Ground-state conditions on ⟨Z⟩ for the spin-1/2 anisotropic XY model in a field on a modulated square lattice, J = (1, −1, −0.5, −0.3), η = 0.25, h = 1.5

Spins 1/2 with Pauli matrices X, Y, Z sit on an infinite square lattice with a periodic pattern of couplings. Its 2D cell has four sites (A1 to A4), and A3(1,0) is A3 shifted by (1,0) cells. Each cell's eight bonds form four symmetry classes:
class 1, J₁ = 1: A1–A3(1,0), A2–A4 (making dimers)
class 2, J₂ = −1: A1–A2(0,−1), A3–A4(0,−1) (making dimers)
class 3, J₃ = −0.5: A1–A3, A2–A4(1,0) (making dimers)
class 4, J₄ = −0.3: A1–A2, A3–A4 (making dimers)
H = Σ J (XᵢXⱼ + η YᵢYⱼ) − h Σ Zᵢ counts each bond once, with η = 0.25 and h = 1.5. Bound m, the mean of ⟨Z⟩ over the sites, from both sides, for every periodic state that has the least energy per site, e.

Bounds and ranges are rounded outwards (lower ends down, upper ends up). Widths and percentages come from the printed numbers.

Let x₁, x₂, x₃, x₄ be the means of ⟨XX⟩ over each class, y₁, y₂, y₃, y₄ those of ⟨YY⟩ over each class and m that of ⟨Z⟩ over the sites. Then e = 0.5 x₁ − 0.5 x₂ − 0.25 x₃ − 0.15 x₄ + 0.125 y₁ − 0.125 y₂ − 0.0625 y₃ − 0.0375 y₄ − 1.5 m. A ground state is stationary, ⟨[H, O]⟩ = 0 for any local O. It is also stable, ⟨P†[H, P]⟩ ≥ 0, as no local operator P can lower its energy (Bratteli–Kishimoto–Robinson). Both conditions are linear in the state, so they survive averaging over symmetries.

Call A1 site 0 and its neighbours A3(1,0), A2(0,−1), A3, A2 sites 1 to 4. Then
  [H, X₀]/2i = −1.5 Y₀ − 0.25 Z₀Y₁ + 0.25 Z₀Y₂ + 0.125 Z₀Y₃ + 0.075 Z₀Y₄
  [H, Y₀]/2i = 1.5 X₀ + Z₀X₁ − Z₀X₂ − 0.5 Z₀X₃ − 0.3 Z₀X₄
For P = aX₀ + ibY₀, stability reads a²(1.5 m − 0.25 y₁ + 0.25 y₂ + 0.125 y₃ + 0.075 y₄) + 2ab(−1.5) + b²(1.5 m − x₁ + x₂ + 0.5 x₃ + 0.3 x₄) ≥ 0 for all real a and b. In particular a = ±b gives 3m − 0.25 y₁ + 0.25 y₂ + 0.125 y₃ + 0.075 y₄ − x₁ + x₂ + 0.5 x₃ + 0.3 x₄ − 3 ≥ 0 and 3m − 0.25 y₁ + 0.25 y₂ + 0.125 y₃ + 0.075 y₄ − x₁ + x₂ + 0.5 x₃ + 0.3 x₄ + 3 ≥ 0.
Stationarity of Y₀X₁, with equivalent strings merged and A4(1,−1) as site 5, A1(1,0) as site 6 and A4(1,0) as site 7, is
  0.75 m + 1.5 x₁ − 1.5 y₁ + 0.25 ⟨Y₀Z₁Y₅⟩ + 0.125 ⟨Y₀Z₁Y₆⟩ + 0.075 ⟨Y₀Z₁Y₇⟩ − ⟨Z₀X₁X₂⟩ − 0.5 ⟨Z₀X₁X₃⟩ − 0.3 ⟨Z₀X₁X₄⟩ = 0.

Any state bounds e from above. These repeat a unit along the given cell vectors, perhaps with commuting or disjoint gates on top, so that interval arithmetic can evaluate them on the infinite lattice.
optimized unit | repeated by | e ≤
twelve unentangled spins | (3,0) (0,1) | −1.5463
eight spins with 16 commuting gates exp(−iθSᶻSᶻ), one a bond, in local axes | (2,0) (0,1) | −1.6019
one 16-site cluster | (4,0) (0,1) | −1.5994
one 16-site cluster joined by one 4-site gate | (2,1) (0,2) | −1.6061

The matrix ⟨P†Q⟩ over any list of operators is positive semidefinite in every state. A ground state averaged over symmetries keeps its energy, so entries can be equated under translations and 4 point operations, and many vanish or coincide by spin symmetries and time reversal. Optimizing over the remaining entries, or moments, is a semidefinite program, whose dual certificate is verified in interval arithmetic. The list is centred on A1, with 1 included, and reach is the sum of an operator's sites' distances from the centre, in bonds. This positivity uses X, Y, Z to reach 2 (39); H's own bond strings to reach 1 (8); other Pauli strings on bonds to reach 1 (28); products of spins two steps apart to reach 2 (126). Stability uses X, Y, Z to reach 1 (15); bond strings to reach 1 (36). The equations come from those short products O of two listed operators whose commutator needs no new moment. Each row minimizes and maximizes m, and also e where no trial energy is assumed.
row | constraints | moments | equations | m | width, of the possible 2 | e | seconds for m
1 | positivity, and e at most the unentangled state's | 1314 | 0 | 0.653 to 0.996 | 17% | ≥ −1.6225 | 3
2 | positivity, and e at most the best trial state's | 1314 | 0 | 0.788 to 0.959 | 8.6% | ≥ −1.6225 | 2
3 | positivity and stationarity, with no trial state | 1314 | 48 | −0.934 to 0.934 | 93% | −1.6224 to 1.6224 | 2
4 | row 3, and stability for P on one site | 1314 | 48 | 0.754 to 0.934 | 9.0% | −1.6224 to −1.5220 | 3
5 | row 3, and stability for sums of one-site operators | 1314 | 48 | 0.783 to 0.934 | 7.6% | −1.6224 to −1.5752 | 4
6 | row 5, with bond strings in those sums | 1314 | 48 | 0.841 to 0.933 | 4.6% | −1.6224 to −1.5992 | 5
7 | row 6 without stationarity | 1314 | 0 | 0.834 to 0.936 | 5.1% | −1.6225 to −1.5983 | 4
8 | row 6, and e at most the best trial state's | 1314 | 48 | 0.841 to 0.933 | 4.6% | ≥ −1.6224 | 4
9 | row 8 with longer lists | 3319 | 196 | 0.853 to 0.930 | 3.9% | ≥ −1.6218 | 54

Row 9 takes H's own bond strings to reach 3 (32); three-spin products to reach 2 (162) for positivity and X, Y, Z to reach 2 (39) for stability. The trial energy alone (row 2) leaves a window of 0.171, stability and stationarity alone (row 6) leave 0.092, and together (row 8) they leave 0.092. With no wavefunction at all, the conditions prove e ≤ −1.5992, which beats the unentangled state but not the best one.

The rows' certificates aren't printed. Row 9 gives the best lower bound on e, and a trial state the best upper one. So −1.6218 ≤ e ≤ −1.6061, which is 0.0598 to 0.0755 below the unentangled state's −1.5463. Diagonalizing 16 sites with periods (2,0) (0,2) gives an uncertified −1.6185.
The result is 0.853 ≤ m ≤ 0.930, from row 9. The unentangled state has 0.820, which is ruled out, and the best trial state has 0.927. Row 8 also bounds other symmetry-averaged means:
mean | proved range
x₁ | −0.363 to −0.234
x₂ | 0.221 to 0.308
x₃ | −0.015 to 0.220
XX on A1–A4 (2 steps apart) | −0.171 to 0.059
XX on A1–A4(0,−1) (2 steps apart) | −0.183 to 0.004
XX on A1–A2(1,0) (3 steps apart) | −0.229 to 0.195

At other fields, row 6 needs no trial state to give:
h | m | e | width of e's range, relative to its lower end
0.5 | 0.013 to 0.723 | −0.9888 to −0.6118 | 38%
1 | 0.522 to 0.872 | −1.2209 to −1.1222 | 8.1%
2 | 0.947 to 0.961 | −2.0858 to −2.0803 | 0.26%
2.5 | 0.970 to 0.975 | −2.5672 to −2.5652 | 0.078%
3.5 | 0.986 to 0.987 | −3.5474 to −3.5469 | 0.014%